Exact dimer ground states of a spin-½ chain with two dimers per cell

Each cell n ∈ ℤ has spins aₙ, bₙ, cₙ and dₙ of length ½ (ħ = 1), in that order. With Tₙ = aₙ + bₙ and Uₙ = cₙ + dₙ,

H = D + λV, D = Σₙ [0.5 Tₙ² + 0.5 Uₙ²], V = Σₙ [cₙ·Tₙ₊₁ − cₙ·Tₙ + 2 dₙ·Tₙ].

Singlets on these dimers have energy 0. Bracket the range −λ₋ ≤ λ ≤ λ₊ in which no state is lower.

Bounds are rounded outwards (lower ones down, upper ones up), but values after ≈ are rounded to the nearest. Percentages come from the printed bounds.

If C is a spin, or a sum of spins, outside a dimer of total spin T, and has length at most ℓ, then −r T²/2 ≤ C·T ≤ ℓ T²/2, with r = 1 for ℓ = ½ and ℓ + 1 otherwise, the triplet being the worst case. H ≥ 0 as long as each dimer's term in D pays for its terms in λV.

For λ > 0, the terms of V, grouped by dimer, obey (cₙ₋₁ + dₙ)·Tₙ + dₙ·Tₙ − cₙ·Tₙ ≥ −(2 + 1 + 1/2) Tₙ²/2, so λ₊ ≥ 2/7. H is also the sum of the translates of

0.5 T₂² + 0.125 U₁² + 0.375 U₂² + λ[c₁·T₂ − c₂·T₂ + 2 d₂·T₂],

which on c₁…d₂ first turns negative at |λ| = 0.4892 for total spin 0, 0.4558 for 1 and 0.7855 for 2 (and no sooner for any other), so λ₊ ≥ 0.455.

Any state with ⟨λV⟩ < 0 wins once |λ| > ⟨D⟩/|⟨V⟩|. Trial states that gained little or nothing are left out. As a product state that repeats every two cells, couple b₁ + c₁ (spin 1) with d₁ to total spin ½, pointing up, so that, for example, ⟨b₁·d₁⟩ = −1/2, ⟨bᶻ₁⟩ = 1/3 and ⟨dᶻ₁⟩ = −1/6; likewise a₂ + b₂ with d₂, pointing down; point a₁ up and c₂ down. Per cell this has ⟨D⟩ = 17/12 and ⟨V⟩ = −41/18, so λ₊ ≤ 51/82 ≈ 0.6220. The best state of a finite run, with singlets elsewhere, gives λ₊ ≤ 0.6135 on a₁…d₁ (total spin 1), 0.5515 on c₁…d₂ (1), 0.5234 on a₁…d₂ (0) and 0.5024 on c₁…d₃ (0). Matrix-product states of bond dimension χ give λ₊ ≤ 1.4353/2.9481 ≤ 0.4869 (χ = 4), 1.4007/2.9386 ≤ 0.4767 (χ = 8) and 1.3948/2.9305 ≤ 0.476 (χ = 16). The shares printed above for c₁…d₂ are rounded, so its optimized bound below is higher. Sharing each term among its copies in a cluster, equally or optimally, gives these lower bounds on λ₊:

best cluster tried of each length | equal shares | optimized | short of 0.476 by | time
c₁…d₂ | 0.4529 | 0.457 | 4.0% | 0.02 s
b₁…d₂ | 0.4529 | 0.457 | 4.0% | 0.02 s
b₁…a₃ | 0.4529 | 0.457 | 4.0% | 0.03 s
c₁…c₃ | 0.332 | 0.462 | 2.9% | 0.08 s
a₁…b₃ | 0.392 | 0.4698 | 1.3% | 0.2 s
a₁…c₃ | 0.420 | 0.4706 | 1.1% | 0.6 s
a₁…d₃ | 0.449 | 0.4728 | 0.67% | 3 s

So 0.4728 ≤ λ₊ ≤ 0.476. The lower bound comes from the row a₁…d₃, and the upper from the state with χ = 16, by separate certificates that are not printed.

For λ < 0, the terms of −V, grouped by dimer, obey cₙ·Tₙ − (cₙ₋₁ + dₙ)·Tₙ − dₙ·Tₙ ≥ −(1 + 1 + 1/2) Tₙ²/2, so λ₋ ≥ 2/5. H is also the sum of the translates of

0.5 T₂² + (1/12) U₁² + (5/12) U₂² + λ[c₁·T₂ − c₂·T₂ + 2 d₂·T₂],

which on c₁…d₂ first turns negative at |λ| = 1.2812 for total spin 0, 0.5775 for 1, 0.6301 for 2 and 2.0000 for 3, so λ₋ ≥ 0.577.

As a product state that repeats every two cells, couple b₁ + d₁ (spin 1) with c₁ to total spin ½, pointing up, so that, for example, ⟨b₁·c₁⟩ = −1/2, ⟨bᶻ₁⟩ = 1/3 and ⟨cᶻ₁⟩ = −1/6; likewise b₂ + d₂ with c₂, pointing down; point a₁ up and a₂ down. Per cell this has ⟨D⟩ = 7/6 and ⟨V⟩ = 14/9, so λ₋ ≤ 3/4. Finite runs give λ₋ ≤ 0.7246 on a₁…d₁ (total spin 1), 0.6535 on c₁…d₂ (1), 0.6444 on a₁…d₂ (0) and 0.6159 on c₁…d₃ (0). Matrix-product states give λ₋ ≤ 1.3100/2.1456 ≤ 0.6106 (χ = 4), 1.2861/2.1285 ≤ 0.6043 (χ = 8) and 1.2847/2.1320 ≤ 0.6026 (χ = 16). Clusters give these lower bounds on λ₋:

best cluster tried of each length | equal shares | optimized | short of 0.6026 by | time
c₁…d₂ | 0.558 | 0.577 | 4.2% | 0.02 s
b₁…d₂ | 0.558 | 0.577 | 4.2% | 0.02 s
b₁…a₃ | 0.558 | 0.577 | 4.2% | 0.04 s
c₁…c₃ | 0.440 | 0.583 | 3.3% | 0.05 s
a₁…b₃ | 0.474 | 0.5933 | 1.5% | 0.1 s
a₁…c₃ | 0.541 | 0.5933 | 1.5% | 0.6 s
a₁…d₃ | 0.563 | 0.5967 | 0.98% | 2 s

So 0.5967 ≤ λ₋ ≤ 0.6026. The lower bound comes from the row a₁…d₃, and the upper from the state with χ = 16, by separate certificates that are not printed.